The vorticity at which a superconducting ring nucleates in a non-uniform field

The linearized Ginzburg–Landau operator H = (−i∇ − A)² acts on the continuum ring 1/3 < r < 1, with ∂ψ/∂r = 0 at r = 1/3 and ∂ψ/∂r = 0 at r = 1. The field is B = −2 + 4r², in the hole too, plus a line of 0.5 flux quanta at the centre, so A_φ = 0.5/r − r + r³. Which angular factor e^(imφ) has the lowest level E, and what is E?

Bounds are rounded outwards (lower ones down, upper ones up). Gaps come from the printed numbers.

The enclosed flux is Φ = 0.5 − r² + r⁴ quanta, and sector m has the potential (m − Φ)²/r². Since 0.25 ≤ Φ ≤ 0.5, any m < 0 or m > 1 has a higher potential everywhere than the nearer of those two, and can't be lowest. Put r = 1/3 + (2/3)x and call the radial function f(x). For f > 0 obeying the boundary conditions, a sector's lowest level lies within the range of Hf/f (Barta). When its numerator and denominator are expanded in x^j(1 − x)^(n − j), with n the larger degree, Hf/f is a weighted mean of the ratios of their coefficients. Numerical solutions suggest separating the sectors at 0.8.

m = 0: Hf = [−(6561 + 26244x + 26244x²)f″ − (13122 + 26244x)f′ + (4225 − 7280x + 16x² + 11008x³ − 2432x⁴ − 6656x⁵ + 2560x⁶ + 4096x⁷ + 1024x⁸)f]/(2916 + 11664x + 11664x²), with f′(1) = 0 and f′(0) = 0.
  f = 5 + x² − 2x³ + x⁴, f′ = 2x − 6x² + 4x³,
  Hf/f = (8003 − 36400x + 214257x² + 144286x³ − 413263x⁴ − 29584x⁵ − 11632x⁶ + 29696x⁷ + 18560x⁸ − 7680x⁹ − 4608x¹⁰ + 2048x¹¹ + 1024x¹²)/(14580 + 58320x + 61236x² + 5832x³ − 8748x⁴ − 11664x⁵ + 11664x⁶).
The ratios are 8003/14580 ≈ 0.55, 59636/233280 ≈ 0.26, 342055/1665036 ≈ 0.21, 2045516/7033392 ≈ 0.29, 8482361/19639260 ≈ 0.43, 21895824/38269584 ≈ 0.57, 35901882/53450280 ≈ 0.67, 37890288/53992656 ≈ 0.70, 25152201/39211452 ≈ 0.64, 9538236/20003760 ≈ 0.48, 1375623/6820524 ≈ 0.20, −253692/1399680 ≈ −0.18, −85293/131220 ≈ −0.65, all below 0.8.

m = 1: Hf = [−(6561 + 26244x + 26244x²)f″ − (13122 + 26244x)f′ + (9409 + 10864x + 7792x² − 9728x³ − 12800x⁴ − 6656x⁵ + 2560x⁶ + 4096x⁷ + 1024x⁸)f]/(2916 + 11664x + 11664x²).
  f = 11 + 4x² − 4x³ + x⁴, f′ = 8x − 12x² + 4x³,
  Hf/f = (51011 − 37960x + 412032x² + 476180x³ − 563583x⁴ − 132432x⁵ + 23664x⁶ + 59904x⁷ + 35328x⁸ − 512x⁹ − 9728x¹⁰ + 1024x¹²)/(32076 + 128304x + 139968x² + 34992x³ + 2916x⁴ − 34992x⁵ + 11664x⁶).
The ratios are 51011/32076 ≈ 1.59, 574172/513216 ≈ 1.12, 3361198/3668328 ≈ 0.92, 13731120/15548112 ≈ 0.88, 41250522/43664184 ≈ 0.94, 89819136/85788720 ≈ 1.05, 139438800/121095648 ≈ 1.15, 152554104/123860016 ≈ 1.23, 115852923/91174572 ≈ 1.27, 59419332/47134224 ≈ 1.26, 19556154/16253784 ≈ 1.20, 3726648/3359232 ≈ 1.11, 314928/314928 ≈ 1.00, all above 0.8.

So the ground state has m = 0. Polynomials fitted to flatten Hf/f about the numerical energies, checked exactly, for it and for m = 1, which lies about 0.872 higher:
degree | E ≥ | E ≤ | m = 1 level ≥ | ≤ | E's gap/splitting | seconds
3 | −0.1 | 1.0 | 0.8 | 1.9 | 1.3 | 0.02
4 | 0.06 | 0.52 | 0.90 | 1.43 | 0.53 | 0.02
6 | 0.231 | 0.292 | 1.099 | 1.168 | 0.070 | 0.02
8 | 0.2563 | 0.2634 | 1.1275 | 1.1354 | 0.0081 | 0.03
11 | 0.25962 | 0.25985 | 1.13117 | 1.13142 | 2.6e-4 | 0.04
15 | 0.2597300 | 0.2597319 | 1.1312913 | 1.1312933 | 2.2e-6 | 0.04

The candidate sectors' lowest levels are about 0.2597 (m = 0) and 1.1313 (m = 1).

The lowest sector as B is scaled, with the flux line fixed:
factor | m | lower | upper
0.3 | 0 | 0.4881 | 0.4882
0.55 | 0 | 0.3969 | 0.3970
0.85 | 0 | 0.3016 | 0.3017
1 | 0 | 0.2597 | 0.2598
1.1 | 0 | 0.2339 | 0.2340
So E is lower at factor 0.55 than at 0.3, although the field is stronger.